Laser alignment of (Z)-1,2-dichloroethylene at 30 GW/cm²

Treat (Z)-1,2-dichloroethylene (SMILES Cl/C=C\Cl) as a rigid rotor with polarizabilities 10.69, 7.88 and 5.66 Å³ along its principal axes of inertia a, b and c (B3LYP/def2-SVPD), in a linearly polarized, nonresonant laser. With no angular momentum about the polarization, a state is a function of the polarization's direction n = (x, y, z) in that frame. In GHz, with L = −i n×∇ on the unit sphere, rounded rotational constants, a coupling of 0.3163 per Å³·GW/cm² and an isotropic shift dropped,

H = 11.6 L_x² + 2.45 L_y² + 2.02 L_z² − 47.7x² − 21.1y².

Ignoring nuclear spin, bound the ground level E, the distance δ to the lowest level that is odd under n → −n, and the alignment ⟨x²⟩. All claims are about this model, not about experiment.

Bounds, including derived ones, are rounded outwards (lower ones down, upper ones up). Percentages come from the printed numbers.

Write X = x², Y = y² and Z = z², so that X + Y + Z = 1. Since ‖(iL_x − w·yz)ψ‖² ≥ 0, L_x² ≥ w(Z − Y) − w²YZ for any real w, and cyclically for the other axes. The choices w = (−0.43, 3.64, −3.22) give

11.6 L_x² ≥ −4.988(Z − Y) − 2.14484YZ,
2.45 L_y² ≥ 8.918(X − Z) − 32.46152ZX,
2.02 L_z² ≥ −6.5044(Y − X) − 20.944168XY,

so H ≥ U ≈ −32.278X − 22.616Y − 13.906Z − 2.145YZ − 32.462ZX − 20.944XY. A quadratic on a triangle is lowest at a corner, or at a stationary point of an edge or of the inside. The corners give −32.278, −22.616 and −13.906, and the stationary points −33.807 at (0.783, 0, 0.217), −33.797 at (0.731, 0.269, 0) and −33.815 at (0.759, 0.112, 0.129). Hence E ≥ −33.82, where the potential alone gives −47.7.

The table shows what each square is worth, with the other w's optimized again. If the w's add to zero, U is the local energy of the exponential of a quadratic form, as in Barta's method. Slack is the distance to the best upper bound below, −32.08596961, relative to the zero-point energy 15.6.

choice | bound | slack
all three free | −33.82 | 11%
sum zero: (−0.43, 3.6, −3.17) | −33.83 | 11%
without 11.6 L_x² | −33.99 | 12%
without 2.45 L_y² | −38.43 | 41%
without 2.02 L_z² | −37.00 | 32%

Here the third free parameter gains almost nothing over Barta's form.

From above, |x|³ has ⟨x²⟩ = 7/9 and energy 4.47·9/5 − 47.7·7/9 − 21.1/9, so E ≤ −31.39, too high by 4.5% of the zero-point energy. To converge, keep the spherical harmonics of one parity up to degree J (Ritz's upper bound), and among the rest replace the potential by −47.7. That lowers H and leaves only degree J + 2 coupled, while higher degrees lie above 2.02(J + 4)(J + 5) − 47.7.

J (even, odd) | E | odd level | δ | time
0, 1 | [−42, −22] | [−35.2, −28.3] | [−14, 14] | 10 ms
2, 3 | [−32.6, −31.3] | [−31.88, −31.68] | [−0.6, 1.0] | 10 ms
4, 5 | [−32.090, −32.070] | [−31.8207, −31.8189] | [0.249, 0.272] | 10 ms
6, 7 | [−32.08599, −32.08587] | [−31.8203795, −31.8203735] | [0.26549, 0.26562] | 20 ms
8, 9 | [−32.08596985, −32.08596961] | [−31.820378869, −31.820378858] | [0.265590, 0.265591] | 30 ms

This passes the three squares at J = 2. Without the laser δ would be 4.47, so it is now 0.059 of that. E is concave in the coefficient 47.7 of −x², with slope −⟨x²⟩. It is at least −31.7176 at 47.2 and −32.4555 at 48.2, and at most −32.0859 midway. So (−31.7176 + 32.0859)/0.5 ≤ ⟨x²⟩ ≤ (−32.0859 + 32.4555)/0.5, and the a axis of (Z)-1,2-dichloroethylene has 0.7366 ≤ ⟨x²⟩ ≤ 0.7392. The last Ritz state has means (0.738, 0.138, 0.124) for (X, Y, Z), uncertified.

Gaps and ratios use the printed bounds unless stated. Intermediate decimals and uncertified values are each rounded from full precision.